Testing the textbook uncertainty estimate for a Coulomb-plus-quadratic potential in four dimensions

(a) A particle in four dimensions has H = −∇² + V with V = 4r² − 6/r (ħ²/2m = 1). E₀ is its lowest energy. The kinetic energy here is at least 4/⟨r²⟩. Let C be the minimum over s > 0 of F = 4/s² + V(s). Prove or refute the claim E₀ ≥ C.
(b) As in (a), with V = 4r² − 10/r.
(c) As in (a), with V = 4r² − 16/r.

Bounds, including those on C, are rounded outwards (lower ones down, upper ones up). Gaps and percentages come from the rounded numbers as printed.

(a) The ground state has no node, so work among radial states. Here ∇²ψ = ψ″ + 3ψ′/r, with weight r³.

Jensen's inequality would settle it if V were convex in r², but −6/r is concave in it. Here F = 4s² − 6/s + 4/s², and
  s²(F − 13/10) = 4s⁴ − 13s²/10 − 6s + 4 = 4(s² − 5/8)² + (37/10)(s − 30/37)² + 3/592 ≥ 0
while F(3/4) = 9/4 − 8 + 64/9 = 49/36 < 1.37. So C is at most that, and at least 13/10 = 1.3.

The state ψ = e^(−ar) has ⟨rⁿ⁺¹⟩/⟨rⁿ⟩ = (n + 4)/(2a), and kinetic energy a². So ⟨H⟩ = a² + 20/a² − 4a, which has a minimum near a = 2.86, and a = 3 gives E₀ ≤ 9 + 20/9 − 12 = −7/9 < −0.77. That is less than C, so the claim is false.

A valid lower bound. For real W(r), integrating ‖ψ′ + Wψ‖² by parts gives H = A†A + U, with A = d/dr + W and U = V + div W − W², where div W = W′ + 3W/r (it is enough to treat ψ that vanish near r = 0). As A†A ≥ 0, E₀ ≥ inf U, and a number lies under U if the difference can be written with no negative term. With W = kr + b + a/r, U = (4 − k²)r² − 2bkr − 2ak − b² + 4k + (−2ab + 3b − 6)/r + (2a − a²)/r², and inf U is largest near a = 0.0486, b = 1.73 and k = 1.36. For W = 4r/3 + 26/15 + 1/(20r),
  div W = 16/3 + 26/(5r) + 1/(10r²) and W² = 16r²/9 + 208r/45 + 706/225 + 13/(75r) + 1/(400r²)
  U = 20r²/9 − 208r/45 + 494/225 − 73/(75r) + 39/(400r²)
  r²(U + 7/6) = 20r⁴/9 − 208r³/45 + 1513r²/450 − 73r/75 + 39/400 = (20/9)(r² − 26r/25 + 1/5)² + (157/2250)(r − 55/157)² + 3/62800 ≥ 0
so E₀ ≥ −7/6 > −1.17.

So −1.17 ≤ E₀ ≤ −0.77, a gap of 5.2% of the kinetic energy (7.72). Numerically (uncertified) E₀ ≈ −1.058. On the same scale the lower bound misses it by 1.5%, and the upper by 3.7%. C ≈ 1.310 lies above the numerical E₀ by 31% of that scale.

(b) Jensen's inequality would settle it if V were convex in r², but −10/r is concave in it. Here F = 4s² − 10/s + 4/s², and
  s²(F + 17/4) = 4s⁴ + 17s²/4 − 10s + 4 = (s − 2/3)²(4s² + 16s/3 + 56/9) + (121/36)(s − 20/33)² ≥ 0
while F(2/3) = 16/9 − 15 + 9 = −38/9 < −4.222. So C is at most that, and at least −17/4 = −4.25.

The state ψ = e^(−ar) has ⟨rⁿ⁺¹⟩/⟨rⁿ⟩ = (n + 4)/(2a), and kinetic energy a². So ⟨H⟩ = a² + 20/a² − 20a/3, which has a minimum near a = 3.72, and a = 4 gives E₀ ≤ 16 + 5/4 − 80/3 = −113/12 < −9.416. That is less than C, so the claim is false.

A valid lower bound. With W = kr + b + a/r, U = (4 − k²)r² − 2bkr − 2ak − b² + 4k + (−2ab + 3b − 10)/r + (2a − a²)/r², and inf U is largest near a = 0.0213, b = 3.18 and k = 0.843. For W = 4r/5 + 16/5 + 7/(400r),
  div W = 16/5 + 48/(5r) + 7/(200r²) and W² = 16r²/25 + 128r/25 + 2567/250 + 14/(125r) + 49/(160000r²)
  U = 84r²/25 − 128r/25 − 1767/250 − 64/(125r) + 5551/(160000r²)
  r²(U + 97/10) = 84r⁴/25 − 128r³/25 + 329r²/125 − 64r/125 + 5551/160000 = (84/25)(r² − 16r/21 + 1/10)² + r²/105 + 7/6400 ≥ 0
so E₀ ≥ −97/10 = −9.7.

So −9.700 ≤ E₀ ≤ −9.416, a gap of 2.1% of the kinetic energy (13.6). Numerically (uncertified) E₀ ≈ −9.5813. On the same scale the lower bound misses it by 0.87%, and the upper by 1.2%. C ≈ −4.2277 lies above the numerical E₀ by 39% of that scale.

(c) Jensen's inequality would settle it if V were convex in r², but −16/r is concave in it. Here F = 4s² − 16/s + 4/s², and
  s²(F + 226/15) = 4s⁴ + 226s²/15 − 16s + 4 = 4(s² − 1/5)² + (50/3)(s − 12/25)² ≥ 0
while F(1/2) = 1 − 32 + 16 = −15. So C is at most that, and at least −226/15 > −15.07.

The state ψ = e^(−ar) has ⟨rⁿ⁺¹⟩/⟨rⁿ⟩ = (n + 4)/(2a), and kinetic energy a². So ⟨H⟩ = a² + 20/a² − 32a/3, which has a minimum near a = 5.46, and a = 5 gives E₀ ≤ 25 + 4/5 − 160/3 = −413/15 < −27.53. That is less than C, so the claim is false.

A valid lower bound. With W = kr + b + a/r, U = (4 − k²)r² − 2bkr − 2ak − b² + 4k + (−2ab + 3b − 16)/r + (2a − a²)/r², and inf U is largest near a = 0.00497, b = 5.28 and k = 0.400. For W = 2r/5 + 132/25 + 1/(200r),
  div W = 8/5 + 396/(25r) + 1/(100r²) and W² = 4r²/25 + 528r/125 + 34853/1250 + 33/(625r) + 1/(40000r²)
  U = 96r²/25 − 528r/125 − 32853/1250 − 133/(625r) + 399/(40000r²)
  r²(U + 167/6) = 96r⁴/25 − 528r³/125 + 2908r²/1875 − 133r/625 + 399/40000 = (96/25)(r² − 11r/20 + 1/20)² + (2/375)(r − 3/20)² + 51/200000 ≥ 0
so E₀ ≥ −167/6 > −27.84.

So −27.84 ≤ E₀ ≤ −27.53, a gap of 1.0% of the kinetic energy (29.7). Numerically (uncertified) E₀ ≈ −27.766. On the same scale the lower bound misses it by 0.25%, and the upper by 0.79%. C ≈ −15.053 lies above the numerical E₀ by 43% of that scale.